Checking a proposed bound for an Ising–XXZ model on a square

Each site has a spin ½ with Pauli matrices X, Y, Z, and a string is a product of these. A bound on the lowest eigenvalue E₀ is claimed by adding the numbered lines. Is the proof sound, and is the claim true?
  (a) H = Z₁Z₂ + Z₁Z₄ + Z₂Z₃ + Z₃Z₄ + 2X₁X₂ + 2Y₁Y₂ + 2X₃X₄ + 2Y₃Y₄
    (1) Z₃Z₄ + 2X₃X₄ + 2Y₃Y₄ ≥ −3, as the strings commute, and their product keeps the three terms from all being negative
    (2) 2X₁X₂ + Z₂Z₃ ≥ −√5, as these anticommute
    (3) Z₁Z₂ ≥ −1
    (4) 2Y₁Y₂ + Z₁Z₄ ≥ −√5, as these anticommute
    Claim: E₀ ≥ −4 − 2√5
  (b) H = Z₁Z₂ + Z₁Z₄ + Z₂Z₃ + Z₃Z₄ + 4X₂X₃ + 4Y₂Y₃ + 4X₁X₄ + 4Y₁Y₄
    (1) Z₁Z₂ + 4X₂X₃ ≥ −√17, as these anticommute
    (2) Z₂Z₃ ≥ −1
    (3) 4Y₂Y₃ ≥ −4
    (4) 4X₁X₄ ≥ −4
    (5) Z₁Z₄ ≥ −1
    (6) Z₃Z₄ + 4Y₁Y₄ ≥ −√17, as these anticommute
    Claim: E₀ ≥ −10 − 2√17
  (c) H = 2Z₁Z₂ + 2Z₁Z₄ + 2Z₂Z₃ + 2Z₃Z₄ + 3X₁X₄ + 3Y₁Y₄ + 3X₂X₃ + 3Y₂Y₃
    (1) 2Z₂Z₃ + 3X₂X₃ + 3Y₂Y₃ ≥ −4, as one term is frustrated
    (2) 2Z₁Z₂ + 3X₁X₄ ≥ −√13, as these anticommute
    (3) 2Z₁Z₄ ≥ −2
    (4) 2Z₃Z₄ + 3Y₁Y₄ ≥ −√13, as these anticommute
    Claim: E₀ ≥ −6 − 2√13
  (d) H = Z₁Z₂ + Z₁Z₄ + Z₂Z₃ + Z₃Z₄ + X₁X₂ + Y₁Y₂ + X₃X₄ + Y₃Y₄
    (1) X₁X₂ ≥ −1
    (2) Z₁Z₂ ≥ −1
    (3) Z₂Z₃ + Y₃Y₄ ≥ −√2, as these anticommute
    (4) X₃X₄ + Z₁Z₄ ≥ −√2, as these anticommute
    (5) Z₃Z₄ ≥ −1
    Claim: E₀ ≥ −3 − 2√2

Proved bounds are rounded outwards (lower ones down, upper ones up). Percentages come from the rounded numbers as printed.

(a) Line by line:
(1) (Z₃Z₄)(X₃X₄) = −Y₃Y₄, so when the first two terms are negative the third is negative too. The least value is −5, not −3.
(2) (2X₁X₂ + Z₂Z₃)² = 5, so the minimum is −√5.
(3) (Z₁Z₂)² = 1, so the minimum is −1.
(4) (2Y₁Y₂ + Z₁Z₄)² = 5, so the minimum is −√5.
The left sides add up to H. With line (1) corrected, the argument proves only E₀ ≥ −5 − √5 − 1 − √5 = −6 − 2√5 ≥ −10.4722, against the claimed −4 − 2√5 ≈ −8.4721.

For an upper bound, start from the state with X₁X₂ = Y₁Y₂ = X₃X₄ = Y₃Y₄ = −1. With c = cos θ and s = sin θ, U = exp(iθG/2) has U†PU = cP + i·sPG if P anticommutes with G. Apply U for
  G = Z₂Y₃X₄, c₁ = 40/41, s₁ = 9/41
Only products of the fixed strings have nonzero means in the starting state, so ⟨Z₁Z₂⟩ = ⟨Z₃Z₄⟩ = −1, ⟨Z₁Z₄⟩ = ⟨Z₂Z₃⟩ = −s₁ = −9/41, ⟨X₁X₂⟩ = ⟨Y₁Y₂⟩ = ⟨X₃X₄⟩ = ⟨Y₃Y₄⟩ = −c₁ = −40/41. This gives ⟨H⟩ = −1 − 9/41 − 9/41 − 1 + 2·(−40/41) + 2·(−40/41) + 2·(−40/41) + 2·(−40/41) = −420/41 ≤ −10.2439. That is below the claimed bound, so the claim is false.

Hence −10.4722 ≤ E₀ ≤ −10.2439, a gap of 2.2% of the trial energy's depth below the spectrum's mean (at 0). Numerically (uncertified) E₀ ≈ −10.2462, so the lower bound has 99% of the slack.

(b) Line by line:
(1) (Z₁Z₂ + 4X₂X₃)² = 17, so the minimum is −√17.
(2) (Z₂Z₃)² = 1, so the minimum is −1.
(3) (4Y₂Y₃)² = 16, so the minimum is −4.
(4) (4X₁X₄)² = 16, so the minimum is −4.
(5) (Z₁Z₄)² = 1, so the minimum is −1.
(6) (Z₃Z₄ + 4Y₁Y₄)² = 17, so the minimum is −√17.
The left sides add up to H. So the proof is sound, and E₀ ≥ −10 − 2√17 ≥ −18.2463.

For an upper bound, take the state with X₂X₃ = Y₂Y₃ = X₁X₄ = Y₁Y₄ = −1. Only products of the fixed strings have nonzero means, so ⟨Z₁Z₂⟩ = ⟨Z₃Z₄⟩ = 0, ⟨Z₁Z₄⟩ = ⟨Z₂Z₃⟩ = −1. This gives ⟨H⟩ = −1 − 1 + 4·(−1) + 4·(−1) + 4·(−1) + 4·(−1) = −18.

Hence −18.2463 ≤ E₀ ≤ −18, a gap of 1.4% of the trial energy's depth below the spectrum's mean (at 0). Numerically E₀ ≈ −18.1245, so the upper bound has 51% of the slack.

(c) Line by line:
(1) (Z₂Z₃)(X₂X₃) = −Y₂Y₃, so when the first two terms are negative the third is negative too. The least value is −8, not −4.
(2) (2Z₁Z₂ + 3X₁X₄)² = 13, so the minimum is −√13.
(3) (2Z₁Z₄)² = 4, so the minimum is −2.
(4) (2Z₃Z₄ + 3Y₁Y₄)² = 13, so the minimum is −√13.
The left sides add up to H. With line (1) corrected, the argument proves only E₀ ≥ −8 − √13 − 2 − √13 = −10 − 2√13 ≥ −17.2112, against the claimed −6 − 2√13 ≈ −13.2111.

For an upper bound, start from the state with X₂X₃ = Y₂Y₃ = X₁X₄ = Y₁Y₄ = −1. Apply U for
  G = Y₁Z₃X₄, c₁ = 24/25, s₁ = −7/25
Then ⟨Z₁Z₂⟩ = ⟨Z₃Z₄⟩ = s₁ = −7/25, ⟨Z₁Z₄⟩ = ⟨Z₂Z₃⟩ = −1, ⟨X₁X₄⟩ = ⟨Y₁Y₄⟩ = ⟨X₂X₃⟩ = ⟨Y₂Y₃⟩ = −c₁ = −24/25. This gives ⟨H⟩ = 2·(−7/25) + 2·(−1) + 2·(−1) + 2·(−7/25) + 3·(−24/25) + 3·(−24/25) + 3·(−24/25) + 3·(−24/25) = −16.64. That is below the claimed bound, so the claim is false.

Hence −17.2112 ≤ E₀ ≤ −16.64, a gap of 3.4% of the trial energy's depth below the spectrum's mean (at 0). Numerically E₀ ≈ −16.6491, so the lower bound has 98% of the slack.

(d) Line by line:
(1) (X₁X₂)² = 1, so the minimum is −1.
(2) (Z₁Z₂)² = 1, so the minimum is −1.
(3) (Z₂Z₃ + Y₃Y₄)² = 2, so the minimum is −√2.
(4) (X₃X₄ + Z₁Z₄)² = 2, so the minimum is −√2.
(5) (Z₃Z₄)² = 1, so the minimum is −1.
The left sides add up to H − (Y₁Y₂), not to H. With the missing term bounded by its size, the argument proves only E₀ ≥ −1 − 1 − √2 − √2 − 1 − 1 = −4 − 2√2 ≥ −6.8285, against the claimed −3 − 2√2 ≈ −5.8284.

For an upper bound, start from the state with Z₁Z₂ = Y₁Y₂ = X₃X₄ = Y₃Y₄ = −1. Apply U for
  G = Z₁Y₃X₄, c₁ = 15/17, s₁ = −8/17
Then ⟨Z₁Z₂⟩ = ⟨Z₃Z₄⟩ = −1, ⟨Z₁Z₄⟩ = ⟨Z₂Z₃⟩ = s₁ = −8/17, ⟨X₁X₂⟩ = ⟨Y₁Y₂⟩ = ⟨X₃X₄⟩ = ⟨Y₃Y₄⟩ = −c₁ = −15/17. This gives ⟨H⟩ = −1 − 8/17 − 8/17 − 1 − 15/17 − 15/17 − 15/17 − 15/17 = −110/17 ≤ −6.4705. That is below the claimed bound, so the claim is false.

Hence −6.8285 ≤ E₀ ≤ −6.4705, a gap of 5.5% of the trial energy's depth below the spectrum's mean (at 0). Numerically E₀ ≈ −6.4721, so the lower bound has over 99% of the slack.